A ladder of bounds on the lowest ¹Σ⁺, ³Σ⁺ and ³Π levels of LiHe₂⁵⁺ (line with spacings R and 2R, R = 1 bohr)

Two electrons move in the continuum around fixed nuclei: Li, He(1) and He(2) lie on a line in that order, with spacings R and 2R, where R = 1. In atomic units Ĥ = h₁ + h₂ + 1/r₁₂, with h = −∇²/2 − 3/r_Li − 2/r_He(1) − 2/r_He(2). Energies omit the nuclear repulsion, 6/1 + 4/2 + 6/3 = 10. The point group is C∞v, of whose rotations about the z axis only multiples of 45° are used to sort the states. In each of the sectors ¹Σ⁺ (totally symmetric), ³Σ⁺ and ³Π (transforming like x), the levels are E₀ ≤ E₁ ≤ …, with each multiplet counted once. Enclose E₀.

Bounds are rounded outwards (lower ones and ρ down, upper ones up). Percentage gaps come from the printed numbers.

The simplest bound unites the centres. With the hydrogen-like g_A = −∇²/2 − 7/r_A, h = (3/7)g_Li + (2/7)g_He(1) + (2/7)g_He(2), so dropping the repulsion and filling each g's shells gives at least −49 for singlets (1s²) and −30.625 for triplets (1s 2s). The states of h below −1.6 are counted by the eigenvalues above 1 of its Birman–Schwinger kernel. Expanding that in 1518 Sturmians, with a bound on the rest, shows that eigenvalue number 18 is at most 0.977, so there are only 17: 7×σ + 4×π + δ. Gaussian orbitals |i⟩ approximate those, and 4×σ + 2×π more allow for correlation. Bounds on their residuals prove h ≥ Σ eᵢ|i⟩⟨i| − 1.6(1 − P), where P projects on all 25. These are the main ones used below, with their radius about the centre of charge, their mean inverse distance from each kind of centre (which shows where they sit) and their e:

orbital | √⟨r²⟩ | ⟨1/r_Li⟩ | ⟨1/r_He(1)⟩ | ⟨1/r_He(2)⟩ | e
1σ | 1.13 | 2.75 | 1.29 | 0.36 | −7.368
2σ | 0.948 | 1.34 | 1.99 | 0.52 | −5.065
3σ | 1.88 | 0.42 | 0.63 | 1.94 | −4.001
1π | 1.47 | 0.90 | 0.89 | 0.39 | −3.317
4σ | 2.0 | 0.80 | 0.69 | 0.42 | −2.796
2π | 2.0 | 0.55 | 0.58 | 0.57 | −2.361
5σ | 1.9 | 0.72 | 0.75 | 0.76 | −2.269
3π | 2.8 | 0.48 | 0.53 | 0.36 | −1.821
4π | 2.7 | 0.46 | 0.43 | 0.47 | −1.652

¹Σ⁺ has 11·12/2 (σ⊗σ) + 6·7/2 (π⊗π) + 1·2/2 (δ⊗δ) = 88 configurations. ³Σ⁺ has 11·10/2 (σ⊗σ) + 6·5/2 (π⊗π) = 70 configurations. ³Π has 11·6 (σ⊗π) + 6·1 (π⊗δ) = 72 configurations. Without repulsion a configuration has its bare energy, the sum of its e. A state with an electron outside P is only known to lie above −7.368 − 1.6 = −8.968, a ceiling on every bound from these orbitals. Bazley's projection restores part of the repulsion: by Cauchy–Schwarz, 1/r₁₂ is at least the operator that is (Q r₁₂ Q)⁻¹ on a set Q of configurations and 0 elsewhere, so that replacement lowers every level.

Alone in Q, a configuration is lifted by 1/⟨r₁₂⟩, which is less than its true ⟨1/r₁₂⟩, while the others stay at their bare energies. The lowest few are:

sector | configuration | bare | ⟨r₁₂⟩ | bare + 1/⟨r₁₂⟩ | ⟨1/r₁₂⟩
¹Σ⁺ | (1σ)² | −7.368 − 7.368 = −14.736 | 0.7809 | −13.46 | 1.74
¹Σ⁺ | 1σ 2σ | −7.368 − 5.065 = −12.433 | 1.037 | −11.47 | 1.40
¹Σ⁺ | 1σ 3σ | −7.368 − 4.001 = −11.369 | 2.695 | −11.00 | 0.451
¹Σ⁺ | 1σ 4σ | −7.368 − 2.796 = −10.164 | 1.774 | −9.60 | 0.781
³Σ⁺ | 1σ 2σ | −7.368 − 5.065 = −12.433 | 1.324 | −11.68 | 0.875
³Σ⁺ | 1σ 3σ | −7.368 − 4.001 = −11.369 | 2.709 | −11.00 | 0.415
³Σ⁺ | 1σ 4σ | −7.368 − 2.796 = −10.164 | 1.812 | −9.61 | 0.654
³Σ⁺ | 1σ 5σ | −7.368 − 2.269 = −9.637 | 2.114 | −9.16 | 0.610
³Π | 1σ 1π | −7.368 − 3.317 = −10.685 | 1.466 | −10.00 | 0.806
³Π | 1σ 2π | −7.368 − 2.361 = −9.729 | 2.319 | −9.30 | 0.528
³Π | 1σ 3π | −7.368 − 1.821 = −9.189 | 2.606 | −8.81 | 0.480
³Π | 1σ 4π | −7.368 − 1.652 = −9.020 | 2.902 | −8.68 | 0.429

With Q made of all configurations of the lowest orbitals (14 s in all), each sector's first two levels are bounded as follows:

orbitals | size of Q in ¹Σ⁺ | E₀ ≥ | E₁ ≥ | size of Q in ³Σ⁺ | E₀ ≥ | E₁ ≥ | size of Q in ³Π | E₀ ≥ | E₁ ≥
1 | 1 | −13.456 | −12.433 | 0 | −12.433 | −11.369 | 0 | −10.685 | −9.729
2 | 3 | −13.413 | −11.405 | 1 | −11.678 | −11.369 | 0 | −10.685 | −9.729
3 | 6 | −13.409 | −11.401 | 3 | −11.668 | −10.978 | 0 | −10.685 | −9.729
5 | 7 | −13.402 | −11.400 | 3 | −11.668 | −10.978 | 3 | −10.003 | −9.729
8 | 13 | −13.376 | −11.396 | 7 | −11.658 | −10.974 | 8 | −9.987 | −9.277
12 | 25 | −13.364 | −11.372 | 16 | −11.646 | −10.962 | 14 | −9.985 | −9.276
17 | 39 | −13.361 | −11.369 | 27 | −11.645 | −10.961 | 32 | −9.971 | −9.265
21 | 61 | −13.283 | −11.322 | 46 | −11.627 | −10.956 | 50 | −9.957 | −9.247
25 | 88 | −13.260 | −11.307 | 70 | −11.611 | −10.951 | 72 | −9.942 | −9.245

For a normalized ψ of K symmetrized correlated Gaussians, λ = ⟨Ĥ⟩ is an upper bound and r = (Ĥ − λ)ψ is the residual. If λ < ρ ≤ E₁, then (Ĥ − E₀)(Ĥ − ρ) ≥ 0, which gives Temple's E₀ ≥ λ − ‖r‖²/(ρ − λ). Even with half its kinetic energy, h is certified to stay above −13.4. So with T the electrons' kinetic energy and any s > 0, Ĥ + c ≥ (T + s)/2 for c = 26.8 + s/2. Dividing the product by Ĥ + c discounts the residual's short wavelengths, and gives the weighted bound E₀ ≥ λ − μ(ρ + c)/(ρ − λ) for a certified μ ≥ 2⟨r|(T + s)⁻¹|r⟩. Both norms are rounded up far enough to cover the rounding of λ.

¹Σ⁺ has ρ = −11.307, s = 5 and c = 29.3:

K | λ | ‖r‖² | μ | Temple's bound | weighted bound | seconds
4 | −12.996 | 25.8 | 0.255 | −28.3 | −15.713 | 0.06
8 | −13.108 | 18.2 | 0.0901 | −23.3 | −14.009 | 0.1
16 | −13.141 | 9.61 | 0.0197 | −18.39 | −13.335 | 0.3
32 | −13.1484 | 4.38 | 0.00345 | −15.53 | −13.1822 | 0.7
64 | −13.14967 | 1.90 | 0.000396 | −14.19 | −13.15354 | 1.8
128 | −13.149814 | 0.659 | 3.03×10⁻⁵ | −13.508 | −13.150110 | 5.9
256 | −13.1498244 | 0.332 | 2.87×10⁻⁶ | −13.330 | −13.1498525 | 22

In the last row ρ − λ = 1.8428244, so the weighted bound subtracts 2.87×10⁻⁶·17.993/1.8428244 ≤ 0.0000281.

³Σ⁺ has ρ = −10.951, s = 5 and c = 29.3:

K | λ | ‖r‖² | μ | Temple's bound | weighted bound | seconds
4 | −11.389 | 23.8 | 0.248 | −65.8 | −21.779 | 0.05
8 | −11.509 | 17.2 | 0.104 | −42.4 | −14.929 | 0.1
16 | −11.571 | 11.9 | 0.0445 | −30.8 | −12.888 | 0.3
32 | −11.588 | 7.19 | 0.00978 | −22.9 | −11.870 | 1
64 | −11.5922 | 2.52 | 0.00119 | −15.53 | −11.6263 | 2.4
128 | −11.59274 | 1.14 | 0.000106 | −13.37 | −11.59578 | 6.1
256 | −11.592776 | 0.518 | 1.35×10⁻⁵ | −12.400 | −11.593162 | 22

In the last row ρ − λ = 0.641776, so the weighted bound subtracts 1.35×10⁻⁵·18.349/0.641776 ≤ 0.000386.

³Π has ρ = −9.245, s = 5 and c = 29.3 (its Gaussians also reach ³Φ, which Bazley's bound puts above −8.968):

K | λ | ‖r‖² | μ | Temple's bound | weighted bound | seconds
4 | −9.795 | 15.6 | 0.153 | −38.2 | −15.374 | 0.09
8 | −9.881 | 10.2 | 0.0502 | −26.0 | −11.464 | 0.2
16 | −9.914 | 6.55 | 0.0166 | −19.71 | −10.412 | 0.4
32 | −9.922 | 4.02 | 0.00400 | −15.86 | −10.041 | 1.0
64 | −9.9236 | 1.89 | 0.000686 | −12.71 | −9.9439 | 3.0
128 | −9.92391 | 0.665 | 0.000114 | −10.904 | −9.92728 | 12
256 | −9.923943 | 0.341 | 3.03×10⁻⁵ | −10.427 | −9.924839 | 43

In the last row ρ − λ = 0.678943, so the weighted bound subtracts 3.03×10⁻⁵·20.055/0.678943 ≤ 0.000896.

Here are the lower bounds together. In brackets is each one's gap to the best upper bound, relative to the ionization energy (the ion's ground energy, from a separate trial function, less this level's upper bound: −7.366 + 13.149 = 5.783 for ¹Σ⁺, −7.366 + 11.592 = 4.226 for ³Σ⁺, −7.366 + 9.923 = 2.557 for ³Π).

method | ¹Σ⁺ | ³Σ⁺ | ³Π
united centres | −49 (620%) | −30.625 (450%) | −30.625 (810%)
bare | −14.736 (27%) | −12.433 (20%) | −10.685 (30%)
Bazley, one configuration | −13.456 (5.3%) | −11.678 (2.0%) | −10.003 (3.1%)
Bazley, 25 orbitals | −13.260 (1.9%) | −11.611 (0.43%) | −9.942 (0.71%)
Temple | −13.330 (3.1%) | −12.400 (19%) | −10.427 (20%)
weighted | −13.1498525 (0.00049%) | −11.593162 (0.0091%) | −9.924839 (0.035%)
E₀ ∈ | [−13.1498525, −13.1498244] | [−11.593162, −11.592776] | [−9.924839, −9.923943]

³Σ⁺ − ¹Σ⁺ is in [1.5566624, 1.5570765], and the first row whose bound on ³Σ⁺ proves that order is "bare". ³Π − ¹Σ⁺ is in [3.2249854, 3.2259095], and the first row whose bound on ³Π proves that order is "bare". Adding 10 for the centres puts ¹Σ⁺ above −3.150, at least 4.072 above separated ground-state Li⁺ + He²⁺ + He²⁺ (at most −(3 − 5/16)² ≤ −7.222, by a screened 1s² trial function). Adding 10 for the centres puts ³Σ⁺ above −1.594, at least 4.906 above separated ground-state Li²⁺ + He⁺ + He²⁺ (−9/2 − 2 = −6.5). The lowest triplet is ³Σ⁺, as the same methods give ³Π ≥ −9.924839 and at least −8.968 in every other sector. The last trial functions have these means, which are not bounds (Σ runs over the electrons, and equivalent centres are averaged):

state | kinetic energy | r₁₂ | 1/r₁₂ | Σ1/r_Li | Σ1/r_He(1) | Σ1/r_He(2)
¹Σ⁺ | 7.070 | 0.922 | 1.433 | 4.867 | 2.779 | 0.747
³Σ⁺ | 7.523 | 1.50 | 0.790 | 3.934 | 3.063 | 0.989
³Π | 5.634 | 1.67 | 0.707 | 3.501 | 2.105 | 0.775